A static Holstein distortion of the Kondo lattice model on the two-leg ladder at n = 1

Spin-½ electrons move on an infinite one-dimensional lattice with sites A, B, C and D in each cell. Each site i also has a localized spin ½, labelled i′. Each cell's bonds, with the far end's cell offset in brackets, are of two types:
  α (legs): A–C, B–D, C–A(1), D–B(1)
  β (rungs): A–B, C–D
Each site has three bonds.

  H = −Σ_bonds t T_ij + Σ_sites J_K S_i·S_i′,

with q_i = n_i − 1, T_ij = Σ_σ (c†_iσ c_jσ + h.c.) and S_i the spin at i. Here t = 1 and J_K = 0.5. There is n = 1 electron per site, and e is the ground-state energy per site. A static distortion adds u n_i to H on A and D, and subtracts it on B and C, at an elastic cost Ku² per site, with |u| ≤ 4. For which K does the minimum of Φ = e(u) + Ku² provably lie at u ≠ 0, and where?

Bounds on e, Φ and |u| are rounded outwards (lower ones down, upper ones up), and the limits on K down. Gaps come from the printed numbers.

Lower bounds come from Anderson's argument. In a symmetry-averaged state equivalent terms have equal means, so one cell of H − μ Σ q_i has the same mean as any cluster operator h with the same total coefficient for each type of term. That mean is at least the lowest level of h over all particle numbers. All sites are equivalent. At u ≠ 0 only the symmetries that keep the distortion count, so some types split. The coefficients are optimized on the sites A0 B0 C0, and then on A0 B0 C0 D0 A1, there with T_ij and S_i·S_j allowed on further pairs, in 11 s a point. Sites are named by position, so B1 is site B of cell 1. Upper bounds are from matrix-product states of bond dimension up to 56. The gap between the two is given relative to the energy 1.074 that the undistorted trial state gains over uncorrelated sites, filled at random so as to minimize just the on-site terms. At u = 0 these have energy −0.375.

At u = 0, with sites numbered from 1 as listed, the coefficients on three sites round to
  h = −4 T_13 − 2 T_12 + 2 S_1·S_1′.
With 0, 1, 2, … electrons the lowest levels are about 0.00, −5.28, −8.991, −8.991, −8.991, −5.28, 0.00. The proved minimum gives e ≥ −8.9914/4 ≥ −2.248.

At u = 2, the coefficients on three sites, at μ = −1.7, round to
  h = −4 T_13 − 2 T_12 + S_1·S_1′ + 0.08 S_2·S_2′ + 0.92 S_3·S_3′ + 7.4 q_1 − 0.04 q_2 − 0.56 q_3.
The levels are about −6.80, −9.83, −11.83, −12.065, −12.065, −3.26, 6.80. The proved minimum gives e ≥ −12.0653/4 ≥ −3.017.

The table's other lower bounds, including all those on 5 sites, come from separate certificates that are not shown. Unless stated otherwise, what follows uses the better lower bound in each row.
u | lower bound, 3 sites | lower bound, 5 sites | upper bound | gap
0 | −2.248 | −1.683 | −1.449 | 22%
0.25 | −2.292 | −1.718 | – | –
0.5 | −2.329 | −1.776 | −1.576 | 19%
1 | −2.479 | −1.986 | −1.851 | 13%
1.5 | −2.715 | −2.286 | −2.197 | 8.3%
2 | −3.017 | −2.645 | −2.585 | 5.6%
2.5 | −3.367 | −3.043 | −3.001 | 3.9%
3 | −3.752 | −3.467 | −3.436 | 2.9%
4 | −4.589 | −4.362 | – | –

The lattice distorts if some trial state has Φ below the lower bound at u = 0:
  u = 0.5: −1.576 is too high
  u = 1: (−1.683 + 1.851)/1² proves it for K < 0.168
  u = 1.5: (−1.683 + 2.197)/1.5² proves it for K < 0.228
  u = 2: (−1.683 + 2.585)/2² proves it for K < 0.225
  u = 2.5: (−1.683 + 3.001)/2.5² proves it for K < 0.210
  u = 3: (−1.683 + 3.436)/3² proves it for K < 0.194
So u ≠ 0 for every K < 0.228. The bound from three sites would reach K < 0.132. If the trial energy at u = 0 were exact, the limit would be 0.508.

A symmetry reverses u, and e is concave in u since H is linear in it. So between grid points e lies above the chords of the lower bounds. At K = 0.18 the best trial state has Φ ≤ −3.001 + 0.18 × 2.5² ≤ −1.876.
range of u | slope of the chord | Φ is at least | verdict
0 to 0.25 | −0.14 | −1.707 | excluded
0.25 to 0.5 | −0.232 | −1.731 | excluded
0.5 to 1 | −0.42 | −1.806 | excluded
1 to 1.5 | −0.6 | −1.881 | possible
1.5 to 2 | −0.718 | −1.926 | possible
2 to 2.5 | −0.796 | −1.934 | possible
2.5 to 3 | −0.848 | −1.918 | possible
3 to 4 | −0.895 | −1.847 | excluded
Solving for the crossings, and rounding outwards, leaves 1.43 ≤ |u| ≤ 2.86.

At K = 0.13, u = 3 gives Φ ≤ −2.266, which leaves 2.7 ≤ |u| ≤ 4. At K = 0.4, u = 0.5 gives Φ ≤ −1.476, which leaves |u| ≤ 1.34. At K = 1, u = 0 gives Φ ≤ −1.449, which leaves |u| ≤ 0.62.